A wire network of five cells at flux 2/5 per square

· 1 1 1 2 ·
3 4 4 5 5 5
3 4 · · · ·

Equal digits mark the unit squares of one cell, and thin wires follow the cells' outlines. With f = 2/5 flux quanta per square, bound the lowest eigenvalue λ of (−i d/ds − a)², where a is the vector potential along a wire and junctions are Kirchhoff. In a superconductor, λ sets the Little–Parks shift of Tc.

Bounds are rounded outwards (lower ones down, upper ones up). Percentages come from the printed bounds.

From the picture's lower left corner, the junctions are at A(4, 3), B(1, 2), C(3, 2), D(4, 2), E(5, 2), F(3, 1), G(1, 0). A ring of length P whose flux is δ from an integer costs at least (2πδ/P)². Share out each wire's kinetic energy among rings:

cells enclosed | wires | P | flux | level | share | share×level ≥
2 | AD AE DE | 4 | 2/5 | π²/25 | 1/10 | 0.0394
3 | BG BG′ | 6 | 4/5 | π²/225 | 1/2 | 0.0219
4 | BC BG CF FG | 8 | 6/5 | π²/400 | 1/10 | 0.0024
1, 2 | AB AE BC CD DE | 10 | 8/5 | 4π²/625 | 1/10 | 0.0063
1, 4 | AB AD BG CD CF FG | 12 | 12/5 | π²/225 | 1/5 | 0.0087
1, 5 | AB AD BC CF DE EF | 14 | 12/5 | 4π²/1225 | 3/10 | 0.0096
2, 5 | AD AE CD CF EF | 10 | 8/5 | 4π²/625 | 1/10 | 0.0063
4, 5 | BC BG CD DE EF FG | 14 | 12/5 | 4π²/1225 | 1/5 | 0.0064
1, 2, 5 | AB AE BC CF EF | 14 | 14/5 | π²/1225 | 1/10 | 0.0008
1, 2, 3, 4 | AB AE BG′ CD CF DE FG | 16 | 18/5 | π²/400 | 1/5 | 0.0049
1, 3, 4, 5 | AB AD BG′ DE EF FG | 18 | 22/5 | 4π²/2025 | 1/10 | 0.0019
2, 3, 4, 5 | AD AE BC BG′ CD EF FG | 18 | 18/5 | 4π²/2025 | 1/5 | 0.0038

No wire's shares may exceed 1 in all, and each wire collects share×level from every ring through it. The phase θ is for later.

wire | cells beside it | ℓ | θ = 2πf∫x dy | share used | cost per probability
AB | 1 | 4 | −4π/5 | 1 | 0.0063 + 0.0087 + 0.0096 + 0.0008 + 0.0049 + 0.0019 = 0.0322
AD | 1, 2 | 1 | −16π/5 | 1 | 0.0394 + 0.0087 + 0.0096 + 0.0063 + 0.0019 + 0.0038 = 0.0697
AE | 2 | 2 | −4π | 4/5 | 0.0394 + 0.0063 + 0.0063 + 0.0008 + 0.0049 + 0.0038 = 0.0615
BC | 1, 4 | 2 | 0 | 1 | 0.0024 + 0.0063 + 0.0096 + 0.0064 + 0.0008 + 0.0038 = 0.0293
BG | 3, 4 | 2 | −8π/5 | 1 | 0.0219 + 0.0024 + 0.0087 + 0.0064 = 0.0394
BG′ | 3 | 4 | 0 | 1 | 0.0219 + 0.0049 + 0.0019 + 0.0038 = 0.0325
CD | 1, 5 | 1 | 0 | 1 | 0.0063 + 0.0087 + 0.0063 + 0.0064 + 0.0049 + 0.0038 = 0.0364
CF | 4, 5 | 1 | −12π/5 | 1 | 0.0024 + 0.0087 + 0.0096 + 0.0063 + 0.0008 + 0.0049 = 0.0327
DE | 2, 5 | 1 | 0 | 1 | 0.0394 + 0.0063 + 0.0096 + 0.0064 + 0.0049 + 0.0019 = 0.0685
EF | 5 | 5 | −24π/5 | 1 | 0.0096 + 0.0063 + 0.0064 + 0.0008 + 0.0019 + 0.0038 = 0.0288
FG | 4 | 3 | −8π/5 | 1 | 0.0024 + 0.0087 + 0.0064 + 0.0049 + 0.0019 + 0.0038 = 0.0281

The cheapest wire bounds the whole, so λ ≥ 0.0281, set by FG. From above, London's trial state has constant modulus. If its phase winds (1, 0, 1, 1, 1) times around the cells, its loop currents 2πj obey Kirchhoff's equations, with lengths as resistances and winding − flux as the source:

8j₁ − j₂ − 2j₄ − j₅ = 1 − 6/5
−j₁ + 4j₂ − j₅ = −2/5
6j₃ − 2j₄ = 1 − 4/5
−2j₁ − 2j₃ + 8j₄ − j₅ = 1 − 6/5
−j₁ − j₂ − j₄ + 8j₅ = 1 − 6/5

Thus j ≈ (−0.0580, −0.1278, 0.0196, −0.0413, −0.0534), and Σj×(right side) ≈ 0.08558. Times 4π², over the total length 26, this gives λ ≤ 0.1300. The windings (1, 1, 1, 1, 1) give the next-lowest value, 0.1536.

Solving on each wire gives an exact count. The levels below k² number Σ⌊kℓ/π⌋ plus the negative pivots of the Hermitian matrix with diagonal Σ cot kℓ and off-diagonals −Σexp(iθ)/sin kℓ.

Here every kℓ is below π, so only the pivots count.

k | pivots, A to G | count
0.2575 | 6.16, 4.51, 8.45, 6.83, 3.95, 2.37, 0.00019 | 0
0.2576 | 6.16, 4.51, 8.44, 6.83, 3.95, 2.37, −0.0027 | 1

The count gives 0.066306 ≤ λ ≤ 0.066358. The rings reach 42% of that upper bound, and London's exceeds it by 96%.

The three methods at this and other fields:

flux f | rings' bound, best shares | λ | London's bound | windings
1/12 | 0.0364 | 0.0799 to 0.0800 | 0.0867 | (0, 0, 0, 0, 0)
1/6 | 0.0543 | 0.123 to 0.124 | 0.147 | (0, 0, 0, 1, 1)
1/4 | 0.0446 | 0.0867 to 0.0868 | 0.111 | (1, 0, 0, 1, 1)
1/3 | 0.0263 | 0.0613 to 0.0614 | 0.0748 | (1, 0, 1, 1, 1)
2/5 | 0.0299 | 0.066306 to 0.066358 | 0.130 | (1, 0, 1, 1, 1)
5/12 | 0.0278 | 0.0694 to 0.0695 | 0.155 | (1, 1, 1, 1, 1)
1/2 | 0.0491 | 0.0842 to 0.0843 | 0.186 | (2, 0, 1, 1, 2)